Raising a lower bound for paired electrons, a few operators at a time: 8 electrons in 6 orbitals of the molecule H₃NO₂ (SMILES ONO)

The molecule H₃NO₂ (SMILES ONO, with its heavy atoms numbered from the left). Bond lengths in Å: N–O3 1.41; O3–H6 0.97. We keep 8 electrons in 6 localized RHF/6-31G* orbitals, and freeze the other 18. Filled in the mean field: 1 = σ(O3–H6), 2 = σ(N–O3), 3 = sp(O3), 4 = p(O3). Empty: 5 = σ*(N–O3), 6 = σ*(O3–H6).

We keep only the states in which every orbital is empty or holds a pair (seniority zero), so that each orbital is a pseudospin. Let b_p remove the pair from orbital p, and n_p = b_p†b_p. Operators on different orbitals commute, b_p b_p = 0 and b_p b_p† = 1 − n_p. Then H = Σ ε_p n_p + Σ_(p<q) [V_pq n_p n_q + K_pq (b_p†b_q + b_q†b_p)], where ε is the energy of a pair, V the repulsion of two pairs and K the exchange integral. It is defined by these rounded values, in millihartree, and any others are zero.
ε1 = −9743, ε2 = −9267, ε3 = −9701, ε4 = −9335, ε5 = −7042, ε6 = −6701
V12 = 2109, V13 = 2277, V14 = 2494, V15 = 1966, V16 = 2491, V23 = 2203, V24 = 2342, V25 = 2424, V26 = 1817, V34 = 2667, V35 = 2078, V36 = 2000, V45 = 2181, V46 = 2147, V56 = 1705
K12 = 32, K13 = 27, K14 = 62, K15 = 26, K16 = 179, K23 = 37, K24 = 40, K25 = 201, K26 = 18, K34 = 98, K35 = 45, K36 = 38, K45 = 26, K46 = 25, K56 = 16

E₀ is the lowest energy of this H for 4 pairs. Leaving out states can only raise the energy, so a lower bound for this H is not one for the whole active space. ⟨H⟩ is linear in the moments, the expectation values of normal-ordered products. As H is real, we can take the state to be real, so that a product and its adjoint have the same moment. Minimizing ⟨H⟩ over all values of the moments that meet a chosen set of necessary conditions is a semidefinite program, and gives a lower bound (the moment or sum-of-squares hierarchy, or bootstrap).

The conditions that we impose are:
- Products of occupations have the moments of some probability distribution over determinants with 4 pairs. Any other moment has the box bounds ±0.5.
- The square O†O has ⟨O†O⟩ ≥ 0 for every real combination O of the operators in a chosen basis, so that their moment matrix ⟨A†B⟩ is positive semidefinite. The basis can hold products of b, b† and n on up to two orbitals. The matrix has a block for each change in the number of pairs: b (with nb), b† (with nb†), b†b (with 1, n and nn), bb and b†b†. A moment enters the program when it first appears in H or in a condition, so a larger basis can bring new unknowns. So we test a candidate on the known part of its matrix, leaving out the operators whose products with it are new moments.

This H is small enough to diagonalize, so we do that first. To make a trial state, we take the main kets of the exact lowest state, and optimize and round their amplitudes. This trial state, which we don't normalize, gives an upper bound. Its kets list the orbitals that hold a pair.
ψ = 200|1 2 3 4⟩ − 22|1 3 4 5⟩ − 17|2 3 4 6⟩ − 4|1 2 4 5⟩ − 3|1 2 3 5⟩ − 3|1 2 4 6⟩ − 2|2 3 4 5⟩ − 2|1 2 3 6⟩ + 2|3 4 5 6⟩
Its energy is U ≈ −23993.113, and its correlation energy, counted from its first ket, is 39. The orbitals hold 1.99, 1.98, 2.00, 2.00, 0.03 and 0.01 electrons, each rounded separately. By the gap we mean U minus the lower bound, and by a gain or loss a rise or fall of the lower bound. We also use E₀ to judge our progress and decide when to stop.

We start with these operators in the basis:
Block b†: b1†, b2†, b3†, b4†, b5†, b6†
The bound is then −24004.63.

At each step we look for single operators or small groups that would rule out the current minimizer, and shortlist them, mainly by cheap estimates that use ψ. We try each candidate by solving again, and keep the one that raises the bound most per operator. Those that we show or work through are picked afterwards: the winner, and a sample that favours large gains and violations. Choices are made before rounding, and ties or very near ties are broken arbitrarily. Gains, losses and computed bounds follow from the rounded gaps, so a very small gain or loss shows as zero. Moments, matrix entries, weights and other diagnostics are each rounded from unrounded values, so they can disagree in the last digits, or show as zero when small. Numbers are computed in floating point unless they are called proved. Proved bounds are rounded outwards, and the windows between them come from the printed numbers, as do percentages. By the minimizer we mean the optimal moments, taken near their analytic centre if they aren't unique.

The dual solution is a certificate: it writes ⟨H⟩ as the bound plus nonnegative terms, such as weighted squares. A term's slack is its value in ψ, so the slacks add up to the gap and show where the bound, or ψ, falls short. In a tight certificate, an operator's square can therefore have a large weight only if the operator nearly annihilates ψ. A certificate's split into squares isn't unique, so squares that we quote in different places can come from different splits.

Step 1. The gap is 11.52. We try 12 candidates.
Terms with most slack, taking at most one from each block: 22(0.5 + ⟨b5†b6⟩) has 11.2.
As a check, we then solve for each operator not yet in block b†, with these gains: n1b2† → 0.00; n2b1† → 0.00; n1b3† → 0.00; n3b1† → 0.00; n1b4† → 0.00; n4b1† → 0.00; n1b5† → 0.00; n5b1† → 0.03; n1b6† → 0.00; n6b1† → 0.00; n2b3† → 0.00; n3b2† → 0.00; n2b4† → 0.00; n4b2† → 0.00; n2b5† → 0.00; n5b2† → 0.00; n2b6† → 0.00; n6b2† → 0.07; n3b4† → 0.00; n4b3† → 0.00; n3b5† → 0.00; n5b3† → 0.00; n3b6† → 0.00; n6b3† → 0.00; n4b5† → 0.00; n5b4† → 0.00; n4b6† → 0.00; n6b4† → 0.01; n5b6† → 8.63; n6b5† → 9.30.
The best of these is also the best of our candidates. We keep n6b5†. The new certificate has n6b5† in the square of n6b5† + 0.09 b6†, with weight 126, and its cross terms with n6b5† supply 22 of the coefficient 32 of ⟨b5†b6⟩ in ⟨H⟩.

Step 2. The gap is 2.223. We try 13 candidates, and show 7.
(a) The minimizer has ⟨b5†b6⟩ = −0.09 (0.00 in ψ; coefficient 32 in ⟨H⟩, counting every term with this moment), ⟨n5⟩ = 0.01, ⟨n6⟩ = 0.01 and ⟨n5n6⟩ = 0. For O = n5 + b5†b6,
⟨O†O⟩ = ⟨n5⟩ + [⟨n6⟩ − ⟨n5n6⟩] + 2⟨b5†b6⟩ = 0.010 + 0.010 − 0.180 = −0.160, against 0.023 in ψ.
Adding n5 and b5†b6 gains 1.679.
(b) The minimizer has ⟨n6b1†b5⟩ = 0.008 (0.000 in ψ; coefficient 0 in ⟨H⟩), ⟨n5⟩ = 0.013, ⟨n1n5⟩ = 0.013 and ⟨n1n6⟩ = 0. For O = b1†b5 − n1n6,
⟨O†O⟩ = [⟨n5⟩ − ⟨n1n5⟩] + ⟨n1n6⟩ − 2⟨n6b1†b5⟩ = 0.0000 + 0.0000 − 0.0160 = −0.0160, against 0.0005 in ψ.
Adding b1†b5 and n1n6 gains 1.578.
(c) For O = n5b6† + n6b5†,
⟨O†O⟩ = [⟨n5⟩ − ⟨n5n6⟩] + [⟨n6⟩ − ⟨n5n6⟩] + 2⟨b5†b6⟩ = 0.013 + 0.010 − 0.180 = −0.157, against 0.023 in ψ.
Adding n5b6† would bring in 4 new moments. It gains 1.679.
Gains from other candidates: b1†b5, b6†b1 and n6 → 1.545; n6b1 and n6b5 → 1.567; n5b1† → 1.035; b1b6 and b5b6 → 1.567.
We keep n5b6†.

In tables, O combines the new operators, and perhaps some already in the basis, so that its square has a negative average at the minimizer.

Step 3. The gap is 0.544. We try 16 candidates, and show 7.
Terms with most slack: the square of b3† + 0.74 b2† + 0.66 b4† + 0.41 b1† + … with weight 143 has 0.28.
The off-diagonal moments that lower the minimizer's energy most, relative to ψ, are ⟨b5†b6⟩ = −0.010 (0.001 in ψ; coefficient 32 in ⟨H⟩), ⟨b2†b6⟩ = −0.007 (0.000 in ψ; coefficient 36 in ⟨H⟩) and ⟨b4†b6⟩ = −0.014 (−0.010 in ψ; coefficient 50 in ⟨H⟩).
The minimizer has ⟨b5†b6⟩ = −0.010 (0.001 in ψ; coefficient 32 in ⟨H⟩). For A = b5†b6, B = n5 and C = b5†b1,
⟨A†A⟩ = ⟨n6⟩ − ⟨n5n6⟩ = 0.0070
⟨A†B⟩ = ⟨b5†b6⟩ = −0.0095, ⟨B†B⟩ = ⟨n5⟩ = 0.013
⟨A†C⟩ = ⟨b1†b6⟩ − ⟨n5b1†b6⟩ = −0.082, ⟨B†C⟩ = ⟨b1†b5⟩ = −0.009, ⟨C†C⟩ = ⟨n1⟩ − ⟨n1n5⟩ = 0.98
So O = A + 0.6B + 0.1C has ⟨O†O⟩ = −0.0074, against 0.0055 in ψ.
Adding b5†b1, n5 and b5†b6 gains 0.195.
Other candidates:
add | O | ⟨O†O⟩ | in ψ | gain
b5†b2, n5, b5†b6 | n5 + 0.8 b5†b6 + 0.1 b5†b2 | −0.011 | 0.0076 | 0.169
b2, b5, b6 | b5 + 0.8 b6 + 0.1 b2 | −0.011 | 0.0076 | 0.168
n1b5† | (no short one found with round coefficients and a sizeable violation) | – | – | 0.129
n6b1† | b1† − n6b1† + 0.01 b5† | −0.00010 | 0.000001 | 0.031
n5b3† | b3† − 0.8 n5b3† + 0.02 b6† | −0.00022 | 0.000045 | 0.049
b3†b5†, b5†b6† | b3†b5† + 0.02 b5†b6† | −0.00024 | 0.000024 | 0.049
We keep n1b5†. To see why n1b5† and b5† go together, note that n1b5†|1 2 3 4⟩ = b5†|1 2 3 4⟩. So this ket of ψ is annihilated by n1b5† − b5†. Its square averages to 0.007 in ψ, against 1.0 for n1b5† alone. The new certificate has n1b5† in the square of b5† − n6b5† − 0.99 n1b5† + 0.77 b1† + …, with weight 166.

If a square averages to −v at the minimizer, forcing it up to zero should raise the bound by about kv²/2, where k is its stiffness. A new operator often gains more than that, since it allows other squares too. One extra solve gives the stiffness of every square: 1/k = gᵀ(∇²Φ)⁻¹g, where g is the gradient of that average with respect to the independent moments, and Φ = −μ Σ log det is the interior-point solver's barrier, summed over the blocks and scalar inequalities, at the central path's point with μ = gap/200. These estimates can be a poor guide, so we leave them out of a step's table, or its set of worked examples, if that has an estimate far above the gap.

Step 4. The gap is 0.415. We try 16 candidates, and show 10.
The minimizer has ⟨n6⟩ = 0.0070 (0.0075 in ψ). For A = n6b3† and B = b6†,
⟨A†A⟩ = ⟨n6⟩ − ⟨n3n6⟩ = 0
⟨A†B⟩ = ⟨b3†b6⟩ = −0.0160, ⟨B†B⟩ = 1 − ⟨n6⟩ = 0.99
So O = A + 0.02B has ⟨O†O⟩ = −0.00024, against 0.000030 in ψ.
Adding n6b3† would bring in 4 new moments, and give the enlarged matrix the lowest eigenvalue −0.00042, whose eigenvector's square has stiffness 150000, which suggests a gain of 0.013. It gains 0.007.
Other candidates:
add | lowest eigenvector of the enlarged matrix | eigenvalue −v | eigenvector's square in ψ | k | kv²/2 | gain
1, b1†b5, b1†b6 | 0.7 b1†b5 + 0.7 b1†b6 + 0.06 | −0.0065 | 0.00009 | 4700 | 0.10 | 0.096
n1, b1†b5, b1†b6 | 0.7 b1†b5 + 0.7 b1†b6 + 0.06 n1 | −0.0066 | 0.00006 | 4700 | 0.10 | 0.096
b1†b5, b1†b6 | 0.9 b1†b5 + 0.5 b1†b6 | −0.0033 | 0.0026 | 6300 | 0.034 | 0.042
n5b1† | 0.8 n5b1† + 0.5 b1† + 0.07 n5b6† + 0.05 n6b5† + … | −0.00024 | 0.00010 | 110000 | 0.003 | 0.004
n1b6† | 0.6 b6† − 0.6 n1b6† + 0.4 n6b5† + 0.2 n5b6† + … | −0.0027 | 0.0038 | 5800 | 0.021 | 0.072
n5b3† | 0.9 b3† − 0.5 n5b3† + … | −0.00016 | 0.000002 | 5500000 | 0.070 | 0.027
n6b4† | 0.9 n6b4† + 0.5 b4† + … | −0.00026 | 0.000037 | 360000 | 0.012 | 0.010
b1†b5†, b1†b6†, b5†b6† | 0.7 b1†b6† + 0.7 b1†b5† + 0.06 b5†b6† | −0.0066 | <0.00001 | 4700 | 0.10 | 0.124
b3†b5†, b5†b6† | b3†b5† + 0.016 b5†b6† | −0.00026 | 0.000001 | 2100000 | 0.071 | 0.027
We keep n1b6†. Note that n1b6†|1 2 3 4⟩ = b6†|1 2 3 4⟩. So this ket of ψ is annihilated by n1b6† − b6†. Its square averages to less than 0.001 in ψ, against 1.0 for n1b6† alone. The new certificate has n1b6† in the square of n1b6† − 0.96 b6† + 0.43 b1† + 0.06 n1b5† + …, with weight 416, and its cross terms with n1b6† supply all of the coefficient 358 of ⟨b1†b6⟩ in ⟨H⟩.

Step 5. The gap is 0.343. We try 15 candidates.
Terms with most slack: the square of b2† + 0.41 b4† + 0.35 b3† − 0.14 b1† + … with weight 1245 has 0.17.
Off the diagonal, the energy is lowered most by ⟨b2†b6⟩ = −0.008 (0.000 in ψ; coefficient 36 in ⟨H⟩), ⟨b4†b6⟩ = −0.014 (−0.010 in ψ; coefficient 50 in ⟨H⟩), ⟨b3†b6⟩ = −0.0161 (−0.0147 in ψ; coefficient 76 in ⟨H⟩) and ⟨b5†b6⟩ = −0.0011 (0.0013 in ψ; coefficient 32 in ⟨H⟩).
As a check, we then solve for each operator not yet in block b†, with these gains: n1b2† → 0.003; n2b1† → 0.000; n1b3† → 0.000; n3b1† → 0.000; n1b4† → 0.000; n4b1† → 0.000; n5b1† → 0.003; n6b1† → 0.017; n2b3† → 0.000; n3b2† → 0.000; n2b4† → 0.000; n4b2† → 0.000; n2b5† → 0.000; n5b2† → 0.026; n2b6† → 0.000; n6b2† → 0.004; n3b4† → 0.000; n4b3† → 0.000; n3b5† → 0.000; n5b3† → 0.023; n3b6† → 0.000; n6b3† → 0.004; n4b5† → 0.002; n5b4† → 0.007; n4b6† → 0.000; n6b4† → 0.007.
The best of these is also the best of our candidates. We keep n5b2†.

Step 6. The gap is 0.317. We try 13 candidates, and show 8.
The minimizer has ⟨n5⟩ = 0.01287 (0.01267 in ψ). For A = b3†b5† and B = b5†b6†,
⟨A†A⟩ = 1 − ⟨n3⟩ − ⟨n5⟩ + ⟨n3n5⟩ = 0
⟨A†B⟩ = ⟨b3†b6⟩ − ⟨n5b3†b6⟩ = −0.0159, ⟨B†B⟩ = 1 − ⟨n5⟩ − ⟨n6⟩ + ⟨n5n6⟩ = 0.98
So O = A + 0.02B has ⟨O†O⟩ = −0.00024, against 0.000024 in ψ.
Adding b3†b5† and b5†b6† would give eigenvalue −0.00026 and stiffness 2200000, so we expect 0.074. They gain 0.026.
Other candidates:
add | eigenvector | −v | in ψ | k | kv²/2 | gain
b6†b3, b6†b5, n1n6 | n1n6 + 0.09 b6†b5 + 0.018 b6†b3 | −0.00031 | 0.00022 | 2200000 | 0.11 | 0.048
n1b2† | 0.6 n1b2† − 0.6 b2† − 0.6 n5b2† − 0.1 b5† + … | −0.000081 | 0.0000027 | 660000 | 0.002 | 0.003
n5b3† | 0.9 b3† − 0.5 n5b3† + … | −0.00016 | 0.000002 | 5800000 | 0.074 | 0.026
n6b3† | 0.9 n6b3† + 0.5 b3† + … | −0.00043 | 0.000015 | 96000 | 0.009 | 0.004
n5b4† | 0.9 b4† − 0.5 n5b4† + … | −0.00011 | 0.000012 | 3000000 | 0.018 | 0.010
b1b3, b1b5, b1b6 | b1b6 + 0.09 b1b5 + 0.018 b1b3 | −0.00031 | 0.00022 | 2200000 | 0.11 | 0.048
b1†b5†, b1†b6†, b5†b6† | 0.8 b1†b6† + 0.7 b1†b5† + 0.06 b5†b6† | −0.0010 | <0.00001 | 99000 | 0.050 | 0.052
We keep n5b3†.

Step 7. The gap is 0.291. We try 15 candidates, and show 11.
(a) The minimizer has ⟨n1b5†b6⟩ = −0.0018 (0.0004 in ψ; coefficient 0 in ⟨H⟩), ⟨n5⟩ = 0.0126, ⟨n1n2⟩ = 0.98, ⟨n1n6⟩ = 0.0003, ⟨n1b2†b5⟩ = −0.108 and ⟨n1b2†b6⟩ = −0.006. For O = n1b6 + 0.9 b5 + 0.1 n1b2,
⟨O†O⟩ = ⟨n1n6⟩ + 0.81⟨n5⟩ + 0.01⟨n1n2⟩ + 1.8⟨n1b5†b6⟩ + 0.2⟨n1b2†b6⟩ + 0.18⟨n1b2†b5⟩ = 0.0003 + 0.0102 + 0.0098 − 0.0032 − 0.0012 − 0.0194 = −0.0035, against 0.0018 in ψ.
Adding b5, n1b2 and n1b6 would give eigenvalue −0.0019 and stiffness 100000, so we expect 0.18. They gain 0.043.
(b) The minimizer has ⟨n4n5⟩ = 0.01223 (0.01245 in ψ) and ⟨b4†b6⟩ = −0.014 (−0.010 in ψ; coefficient 50 in ⟨H⟩). For A = b4†, B = n5b4† and C = b6†,
⟨A†A⟩ = 1 − ⟨n4⟩ = 0.00042
⟨A†B⟩ = ⟨n5⟩ − ⟨n4n5⟩ = 0.00042, ⟨B†B⟩ = ⟨n5⟩ − ⟨n4n5⟩ = 0.00042
⟨A†C⟩ = ⟨b4†b6⟩ = −0.014, ⟨B†C⟩ = ⟨n5b4†b6⟩ = 0.000, ⟨C†C⟩ = 1 − ⟨n6⟩ = 0.99
So O = A − 0.8B + 0.01C has ⟨O†O⟩ = −0.00016, against 0.000010 in ψ.
Adding n5b4† would bring in the new moments ⟨n5b1†b4⟩ and ⟨n1n5b4†b6⟩, and give eigenvalue −0.00012 and stiffness 5900000, so we expect 0.042. It gains 0.019.
Gains from other candidates: b6†b2, b6†b5 and n1n6 → 0.043; b2, b5 and n1b6 → 0.044; n1b2, n1b5 and n1b6 → 0.043; n1b2† → 0.003; n5b1† → 0.003; n6b1† → 0.017; n6b2† → 0.003; n6b4† → 0.016; b1b2, b1b5 and b1b6 → 0.043.
We keep n5b4†. Note that n5b4†|1 2 3 5⟩ = b5†|1 2 3 4⟩. These kets have amplitudes −3 and 200 in ψ, so they cancel in n5b4† + 0.015 b5†. Its square averages to 0.0000017 in ψ, against 0.00022 for n5b4† alone. The new certificate has n5b4† in the square of n5b4† − 0.52 b4† + 0.07 n5b3† + 0.01 b5† + …, with weight 2670, and its cross terms with n5b4† supply all of the coefficient 52 of ⟨b4†b5⟩ in ⟨H⟩.

Step 8. The gap is 0.272. We try 13 candidates, and show 9.
The minimizer has ⟨n5⟩ = 0.01246 (0.01267 in ψ). For A = n5b1†, B = n5b6† and C = n1b5†,
⟨A†A⟩ = ⟨n5⟩ − ⟨n1n5⟩ = 0.00001
⟨A†B⟩ = ⟨n5b1†b6⟩ = −0.0010, ⟨B†B⟩ = ⟨n5⟩ − ⟨n5n6⟩ = 0.012
⟨A†C⟩ = ⟨b1†b5⟩ = −0.009, ⟨B†C⟩ = ⟨n1b5†b6⟩ = 0.00, ⟨C†C⟩ = ⟨n1⟩ − ⟨n1n5⟩ = 0.98
So O = A + 0.1B + 0.01C has ⟨O†O⟩ = −0.00015, against 0.000009 in ψ.
Adding n5b1† would give eigenvalue −0.00027 and stiffness 100000, so we expect 0.004. It gains 0.003.
Other candidates:
add | eigenvector | −v | in ψ | k | kv²/2 | gain
b2, b5, n1b6 | 0.7 n1b6 + 0.7 b5 + 0.08 b2 | −0.0024 | 0.0010 | 120000 | 0.35 | 0.053
b6†b2, b6†b5, n1n6 | 0.7 n1n6 + 0.7 b6†b5 + 0.08 b6†b2 | −0.0023 | 0.0010 | 110000 | 0.29 | 0.053
b2, n1b5, n1b6 | 0.7 n1b6 + 0.7 n1b5 + 0.08 b2 | −0.0023 | 0.00095 | 120000 | 0.32 | 0.052
n1b2, n1b5, n1b6 | 0.7 n1b6 + 0.7 n1b5 + 0.08 n1b2 | −0.0024 | 0.00091 | 110000 | 0.32 | 0.053
n1b2† | 0.6 n1b2† − 0.6 b2† − 0.6 n5b2† − 0.1 b5† + … | −0.000081 | 0.0000026 | 810000 | 0.003 | 0.003
n6b1† | 0.9 b1† − 0.5 n6b1† + … | −0.000054 | 0.0000012 | 18000000 | 0.026 | 0.017
b1b2, b1b5, b1b6 | 0.7 b1b6 + 0.7 b1b5 + 0.08 b1b2 | −0.0024 | 0.00091 | 110000 | 0.32 | 0.053
b1†b5†, b1†b6†, b5†b6† | 0.7 b1†b6† + 0.7 b1†b5† + 0.06 b5†b6† | −0.0010 | <0.00001 | 100000 | 0.050 | 0.052
We keep b2, b5 and n1b6. Note that b5|1 3 4 5⟩ = b2|1 2 3 4⟩. These kets have amplitudes −22 and 200 in ψ, so they cancel in b5 + 0.11 b2. Its square averages to 0.00072 in ψ, against 0.013 for b5 alone. The new certificate has b2 in the square of n1b6 + 0.79 b5 + 0.09 b2, with weight 14.

With 10 operators added, the bound is −23993.332 and the gap is 0.219. We stop here, because little is left to gain in this way.

Gains from completing one block: b†b → 0.081; b → 0.081; b† → 0.022; bb → 0.010; b†b† → 0.054.
Putting every allowed operator into the basis would leave a gap of 0.138.

To see which of the first 7 choices still matter, we take each out of the final basis in turn:
operators | gain when added | loss if removed now
n6b5† | 9.30 | 0.000
n5b6† | 1.679 | 0.087
n1b5† | 0.129 | 0.000
n1b6† | 0.072 | 0.118
n5b2† | 0.026 | 0.026
n5b3† | 0.026 | 0.048
n5b4† | 0.019 | 0.028

For a proof in whole numbers, we take the conditions that we chose, and leave out operators or split blocks wherever that loses little. We then search for whole numbers near their sum-of-squares certificate for 20⟨H⟩, by lattice reduction and simulated annealing, having found nothing good enough for 10⟨H⟩. Each Gram matrix Z below is given by its lower triangle. It is positive semidefinite, since in Gaussian elimination every pivot is positive, and so Σ Z_AB ⟨A†B⟩ ≥ 0.

n1b6: 384
b5: 226 250
b2: 26 26 3
Pivots: 384, 117, 0.26

n5b3†: 87944
n5b2†: 1461 86426
n5b4†: 3882 1558 53941
b2†: −731 −50234 −788 50172
b3†: −46011 −730 −1945 740 45688
b1†: 0 0 0 640 540 42789
b4†: −1937 −770 −28598 800 1960 1240 28290
n1b6†: 0 0 0 −26 0 3526 0 6685
b6†: −714 −267 −400 360 760 54 500 −6395 6422
b5†: 898 3994 509 0 2 132 11 −258 271 497
n5b6†: 1495 569 844 −302 −781 0 −444 12 −31 49 46
n1b5†: 0 2 −5 −2 0 388 5 290 −258 −33 0 37
Pivots: 87944, 86402, 53744, 20974, 21609, 42757, 13041, 6393, 0.19, 23, 5.9, 0.04

Subtract the averages of all these from 20⟨H⟩. For example, these coefficients of 20⟨H⟩ split as follows:
⟨b1†b5⟩: 1040 = 1040 (b†)
⟨b1†b6⟩: 7160 = 7160 (b†)
⟨b2†b3⟩: 1480 = 1480 (b†)
⟨b2†b4⟩: 1600 = 1600 (b†)
⟨b2†b5⟩: 8040 = 52 (b) + 7988 (b†)
⟨b3†b5⟩: 1800 = 1800 (b†)
⟨b3†b6⟩: 1520 = 1520 (b†)
⟨b4†b5⟩: 1040 = 1040 (b†)
⟨b4†b6⟩: 1000 = 1000 (b†)
The part of the remainder that has only occupations is −173858 − 145937⟨n1⟩ − 135171⟨n2⟩ − 148332⟨n3⟩ − 158410⟨n4⟩ − 119202⟨n5⟩ − 127598⟨n6⟩ + 42180⟨n1n2⟩ + 45540⟨n1n3⟩ + 49880⟨n1n4⟩ + 39267⟨n1n5⟩ + 43331⟨n1n6⟩ + 44060⟨n2n3⟩ + 46840⟨n2n4⟩ + 34438⟨n2n5⟩ + 36340⟨n2n6⟩ + 53340⟨n3n4⟩ + 37482⟨n3n5⟩ + 40000⟨n3n6⟩ + 40365⟨n4n5⟩ + 42940⟨n4n6⟩ + 34084⟨n5n6⟩ + 24⟨n1n5n6⟩.
Its lowest values on determinants are −479868 on n1n2n3n4, −479865 on n1n3n4n5, −479849 on n2n3n4n6, −479608 on n1n2n4n5, −479533 on n1n2n3n5 and −479463 on n1n2n4n6.
Every other moment cancels.
So E₀ ≥ −479868/20. The computed bound was −23993.332, so this shorter proof gives up 0.068.

With the trial state, we have proved −23993.400 ≤ E₀ ≤ −23993.112, a window of 0.288, or 0.74% of ψ's correlation energy. Our earlier diagonalization gave E₀ ≈ −23993.250, so the lower bound is off by 0.150 and the upper by 0.138.